Free energy of a mixed-spin Heisenberg cluster of five sites

Quantum spins a, d of size 3/2 and b, c, e of size 1/2 have H = ΣJ S·S′ = a·b + a·d + a·e + b·c + c·d + d·e. With ħ and Boltzmann's constant 1, bound F = −T ln Z at T = 1.

Bounds are rounded outwards (lower ones down, upper ones up), and the gaps between them come from the printed numbers.

There are 4² × 2³ = 128 states. With X = S(S + 1) = 15/4 and 3/4, the means mₙ of Hⁿ over them are m₁ = 0, m₂ = ΣJ²XX′/3 = (4×(3/4)×(15/4) + (15/4)² + (3/4)²)/3 = 69/8 and, with one triangle, ade, m₃ = (2/3)ΣΠ(JX) − ΣJ³XX′/6 = (2/3)(675/64) − (207/8)/6 = 87/32. Exact integer traces give the next ones as 2751/16, 9645/128, 1148463/256, 777567/512.

Adding angular momenta, b·(a + c) ≥ −3/2, (a·d + a·e + d·e) ≥ −15/4 and c·d ≥ −5/4, so H ≥ −13/2. Parallel spins give the ceiling 11/2.

Z/128 is the mean over the spectrum of φ(x) = exp(−x), whose derivatives alternate in sign. A Gauss, Radau or Lobatto rule replaces the spectrum by a few weighted nodes with the same first K moments. It fixes none, one or both of those two ends as nodes, and the others are the roots of an orthogonal polynomial. By Hermite's remainder it overestimates Z if it has a node at −13/2, and otherwise underestimates it.
K = 2: Radau gives (69/407) φ(−13/2) + (338/407) φ(69/52) ≈ 112.8 + 0.2, so F ≥ −9.580.
   Radau gives (242/311) φ(−69/44) + (69/311) φ(11/2) ≈ 3.733 + 0.001, so F ≤ −6.169.
K = 3: Lobatto gives 0.08666 φ(−13/2) + 0.7536 φ(−363/868) + 0.1597 φ(11/2) ≈ 57.64 + 1.14 + 0.0007, so F ≥ −8.926.
   Gauss, from the roots of 184x² − 58x − 1587, gives 0.52679 φ(−2.7835) + 0.4732 φ(3.099) ≈ 8.521 + 0.021, so F ≤ −6.997.
K = 4: Radau, from the roots of 105024x² − 247628x − 621177, gives 0.052464 φ(−13/2) + 0.6173 φ(−1.524) + 0.3302 φ(3.882) ≈ 34.90 + 2.83 + 0.01, so F ≥ −8.483.
   Radau, from the roots of 11712x² + 32612x − 44085, gives 0.31816 φ(−3.780) + 0.56555 φ(0.9957) + 0.11629 φ(11/2) ≈ 13.94 + 0.21 + 0.0005, so F ≤ −7.501.
K = 5: Lobatto, from the roots of 238769x² + 174406x − 1103853, gives 0.03293 φ(−13/2) + 0.4367 φ(−2.546) + 0.4319 φ(1.816) + 0.09848 φ(11/2) ≈ 21.90 + 5.57 + 0.07 + 0.0004, so F ≥ −8.168.
   Gauss, from the roots of x³ + 0.023739x² − 19.942x − 2.9235, gives 0.20952 φ(−4.4026) + 0.5682 φ(−0.1467) + 0.22225 φ(4.526) ≈ 17.11 + 0.66 + 0.002, so F ≤ −7.729.
K = 6: Radau, from the roots of x³ − 2.6161x² − 13.718x + 12.690, gives 0.025256 φ(−13/2) + 0.33589 φ(−3.109) + 0.47235 φ(0.8346) + 0.16650 φ(4.891) ≈ 16.80 + 7.52 + 0.21 + 0.001, so F ≥ −8.052.
   Radau, from the roots of x³ + 3.9927x² − 8.8908x − 17.863, gives 0.11925 φ(−5.0526) + 0.47321 φ(−1.4236) + 0.3200 φ(2.483) + 0.08754 φ(11/2) ≈ 18.65 + 1.96 + 0.03 + 0.0004, so F ≤ −7.879.

Twenty traces took <0.01 s. Gaps are relative to −T ln 128 − F, which is 3.09 at the last row's midpoint, and some odd K are skipped.
K | F ≥ | F ≤ | gap
6 | −8.052 | −7.879 | 5.6%
7 | −7.974 | −7.917 | 1.8%
8 | −7.959 | −7.940 | 0.61%
9 | −7.9475 | −7.9434 | 0.13%
10 | −7.9463 | −7.9452 | 0.036%
12 | −7.945502 | −7.945461 | 0.0013%
14 | −7.94546781 | −7.94546701 | 2.6×10⁻⁵%
For the lower bound at K = 6, the bond-by-bond floor −19/2 gives −8.526, and the floor −6.08 from a certified diagonalization gives −8.006.

The susceptibility has χT = tr M²e^(−H/T)/Z, with M = ΣSᶻ. The same rules bound that trace, on the spectrum weighted by M², and it is divided by the opposite bound on Z. The mean of M² over all states is ΣX/3 = 13/4, that of M²H is (2/9)ΣJXX′ = 23/4, and higher powers of H give 1095/32, 16183/128, 12107/16, 1733469/512. With K = 12:
T | F ≥ | F ≤ | χT ≥ | χT ≤
4 | −20.431 | −20.430 | 2.055 | 2.056
2 | −11.583 | −11.582 | 1.344 | 1.345
1 | −7.946 | −7.945 | 0.706 | 0.707
1/2 | −6.740 | −6.733 | 0.34 | 0.37
1/4 | −6.43 | −6.33 | 0.15 | 0.49